Ground state of a quantum tree with six Dirichlet ends

The wires are AB, AC, BD, DE, DF, EG, GH, AO, BO, EO, FO, FO, GO of length 1. On each, the Hamiltonian is −d²/dx². At an end marked O, ψ = 0. At the vertices A to H, ψ is continuous and its outgoing slopes add up to zero. Bound the lowest level λ₁.

Bounds are rounded outwards (lower ones down, upper ones up), and the tabulated energies are rounded up. Gaps come from the printed bounds.

The total length is 13, and cutting AC or GH would isolate a part from O, so rearrangement onto an interval with one free end gives λ₁ ≥ π²/676 ≥ 0.0146.

The torsion function w solves −w″ = 1. Its vertex values, named after the vertices, obey Σ(own − neighbour's)/ℓ = Σℓ/2, summed over a vertex's wires, of lengths ℓ:

6A − 2B − 2C = 3
−2A + 6B − 2D = 3
−2A + 2C = 1
−2B + 6D − 2E − 2F = 3
−2D + 6E − 2G = 3
−2D + 6F = 3
−2E + 6G − 2H = 3
−2G + 2H = 1

So (A, B, C, D, E, F, G, H) = (27, 26, 34, 30, 26, 17, 27, 34)/14.

wire | ℓ | w, with x from the first end | maximum | ∫w | ∫w²
AB | 1 | 27/14 + 3x/7 − x²/2 | 99/49 at x = 3/7 | 83/42 | 3.9071
AC | 1 | 27/14 + x − x²/2 | 17/7 at C | 95/42 | 5.1384
BD | 1 | 13/7 + 11x/14 − x²/2 | 2.166 at x = 11/14 | 25/12 | 4.3485
DE | 1 | 15/7 + 3x/14 − x²/2 | 2.166 at x = 3/14 | 25/12 | 4.3485
DF | 1 | 15/7 − 3x/7 − x²/2 | 15/7 at D | 37/21 | 3.1776
EG | 1 | 13/7 + 4x/7 − x²/2 | 99/49 at x = 4/7 | 83/42 | 3.9071
GH | 1 | 27/14 + x − x²/2 | 17/7 at H | 95/42 | 5.1384
AO | 1 | 27/14 − 10x/7 − x²/2 | 27/14 at A | 22/21 | 1.4088
BO | 1 | 13/7 − 19x/14 − x²/2 | 13/7 at B | 1.012 | 1.3128
EO | 1 | 13/7 − 19x/14 − x²/2 | 13/7 at E | 1.012 | 1.3128
FO | 1 | 17/14 − 5x/7 − x²/2 | 17/14 at F | 29/42 | 0.6010
FO | 1 | 17/14 − 5x/7 − x²/2 | 17/14 at F | 29/42 | 0.6010
GO | 1 | 27/14 − 10x/7 − x²/2 | 27/14 at G | 22/21 | 1.4088

For a positive function, the least value of −w″/w is a lower bound (Barta), so λ₁ ≥ 1/max w ≥ 0.4117. As a trial state, w gives λ₁ ≤ ∫w/∫w² ≈ 19.905/36.611, at most 0.5437.

Grounding one more vertex (ψ = 0 there) gives a lowest level of at most λ₂. The new torsion function peaks at 2.362 for A, 77/34 for B, 2.396 for C, 2 for D, 77/34 for E, 51/22 for F, 2.362 for G and 2.396 for H. With D grounded it has A = 3/2, B = 1, C = 2, E = 1, F = 1/2, G = 3/2, H = 2 and peaks at C and at H, so Barta gives λ₂ ≥ 0.500.

With more digits, the energy of w is 19.90476/36.61088 ≈ 0.543684, and its variance is 13/36.61088 − 0.543684² ≈ 0.05949. Temple's inequality needs λ₂ above that energy, so 0.5 is of no use with w. Each further step solves −v″ = w and replaces w by v. The table gives its energy and variance, and Temple's bound both with λ₂ ≥ 0.5 and with λ₂ ≥ 0.707, which an exact count of levels proves.

step | upper | variance | lower, with 0.5 | with 0.707 | smaller gap/upper | time so far
1 | 0.5437 | 0.05949 | no bound | 0.1794 | 67% | <1 ms
2 | 0.5335 | 0.00092 | no bound | 0.5281 | 1.0% | 2 ms
3 | 0.53268 | 0.00012 | no bound | 0.53199 | 0.13% | 3 ms
4 | 0.53254 | 2.3×10⁻⁵ | no bound | 0.53240 | 0.026% | 5 ms